A stack of six layers of electrons

Fermions with the Coulomb interaction fill parallel planes, each with density 1/(πr_s²) and a neutralizing background in that plane, with no tunnelling. In Hartree units, we bound the ground-state energy per particle, ε, for d = 0.6, 1.5 and 2.

Layer | Height z | Charge | r_s | Flavours | Principal masses
1 | 0 | −1 | 0.8 | 6 | 0.5
2 | d | −1 | 2 | 4 | 1
3 | 2d | −1 | 1.5 | 2 | 1, 5
4 | 3d | −1 | 1.5 | 2 | 2, 4
5 | 4d | −1 | 0.6 | 2 | 1, 5
6 | 5d | −1 | 0.8 | 2 | 1, 9

Bounds on ε are rounded outwards (lower ones down, upper ones up). Gaps and the trial's gain come from the printed numbers.

A layer with ν flavours has kinetic energy at least t = 1/(ν m r_s²), and its Fermi sea has the exchange energy −8/(3π√ν r_s), with m the masses' geometric mean and exchange reduced by the ellipse. From above, each layer is independently a sea, a polarized sea or a crystal (a polarized determinant of Gaussians on a triangular lattice). Let x be its share of the particles.

Layer | Share x | t | Exchange | Best state | Kinetic | Potential
1 | 225/1014 | 0.5208 | −0.433 | sea | 0.5208 | −0.4332
2 | 36/1014 | 0.0625 | −0.212 | polarized | 0.2500 | −0.4244
3 | 64/1014 | 0.0994 | −0.385 | polarized | 0.1988 | −0.5438
4 | 64/1014 | 0.0786 | −0.397 | polarized | 0.1571 | −0.5617
5 | 400/1014 | 0.6211 | −0.961 | sea | 0.6211 | −0.9613
6 | 225/1014 | 0.2604 | −0.697 | polarized | 0.5208 | −0.9861
So Σxt = 0.4318 and ε ≤ −0.271.

From below (Onsager, Lieb–Narnhofer), smear each charge of layer i, and its background, over a ball of radius Rᵢ, and let zᵢⱼ be the layers' distances. By Newton's theorem that can only lower repulsion. The smeared energy is positive, once the self-energies 3x/(5R) are added. A sheet's potential is −2πn|z|, so unsmearing the backgrounds costs xᵢ⟨|zᵢⱼ + h − h′| − zᵢⱼ⟩/r_s,j² for each ordered pair of layers, h and h′ being heights in their balls. Within a layer that's 18xR/(35r_s²). For hollow shells 3/5 and 18/35 become 1/2 and 2/3.

d = 0.6 | 1 | 2 | 3 | 4 | 5 | 6
R | 0.82 | 0.9 | 1.01 | 0.78 | 0.58 | 0.68
R/r_s | 1.0 | 0.45 | 0.67 | 0.52 | 0.97 | 0.85
self-energy | 0.1624 | 0.0237 | 0.0375 | 0.0486 | 0.4081 | 0.1958
own background | 0.1462 | 0.0041 | 0.0146 | 0.0113 | 0.3269 | 0.1212
The overlap 5–6 (0.58 + 0.68 > 0.6) costs 0.0251, 4–5 (0.78 + 0.58 > 0.6) costs 0.0106, 1–2 (0.82 + 0.9 > 0.6) costs 0.0082, 3–4 (1.01 + 0.78 > 0.6) costs 0.0048 and 2–3 (0.9 + 1.01 > 0.6) costs 0.0032. The remaining overlaps 1–3, 2–4, 3–5 and 4–6 together cost 0.0012. So ε ≥ 0.4318 − 0.8761 − 0.6243 − 0.0531, which certifies −1.122.

d = 1.5 | 1 | 2 | 3 | 4 | 5 | 6
R | 0.86 | 1.47 | 1.39 | 1.35 | 0.65 | 0.86
R/r_s | 1.1 | 0.74 | 0.93 | 0.90 | 1.1 | 1.1
self-energy | 0.1548 | 0.0145 | 0.0272 | 0.0281 | 0.3641 | 0.1548
own background | 0.1533 | 0.0067 | 0.0201 | 0.0195 | 0.3663 | 0.1533
The overlap 3–4 (1.39 + 1.35 > 1.5) costs 0.0013, 2–3 (1.47 + 1.39 > 1.5) costs 0.0009, 1–2 (0.86 + 1.47 > 1.5) costs 0.0008 and 4–5 (1.35 + 0.65 > 1.5) costs 0.0004. The remaining overlap 5–6 costs less than 0.0001. So ε ≥ 0.4318 − 0.7435 − 0.7192 − 0.0035, which certifies −1.035.

d = 2 | 1 | 2 | 3 | 4 | 5 | 6
R | 0.86 | 1.78 | 1.5 | 1.55 | 0.65 | 0.86
R/r_s | 1.1 | 0.89 | 1.0 | 1.0 | 1.1 | 1.1
self-energy | 0.1548 | 0.0120 | 0.0252 | 0.0244 | 0.3641 | 0.1548
own background | 0.1533 | 0.0081 | 0.0216 | 0.0224 | 0.3663 | 0.1533
The overlap 2–3 (1.78 + 1.5 > 2) costs 0.0004, 3–4 (1.5 + 1.55 > 2) costs 0.0004 and 1–2 (0.86 + 1.78 > 2) costs 0.0002. The remaining overlap 4–5 costs less than 0.0001. So ε ≥ 0.4318 − 0.7353 − 0.7250 − 0.0011, which certifies −1.030.

ε ≥ | d = 0.6 | d = 1.5 | d = 2
equal shells | −1.218 (R = 0.54) | −1.141 (R = 0.64) | −1.141 (R = 0.64)
unequal shells | −1.187 | −1.092 | −1.087
unequal balls | −1.122 | −1.035 | −1.030
best gap/0.703, the trial's gain over Σxt | 121% | 109% | 108%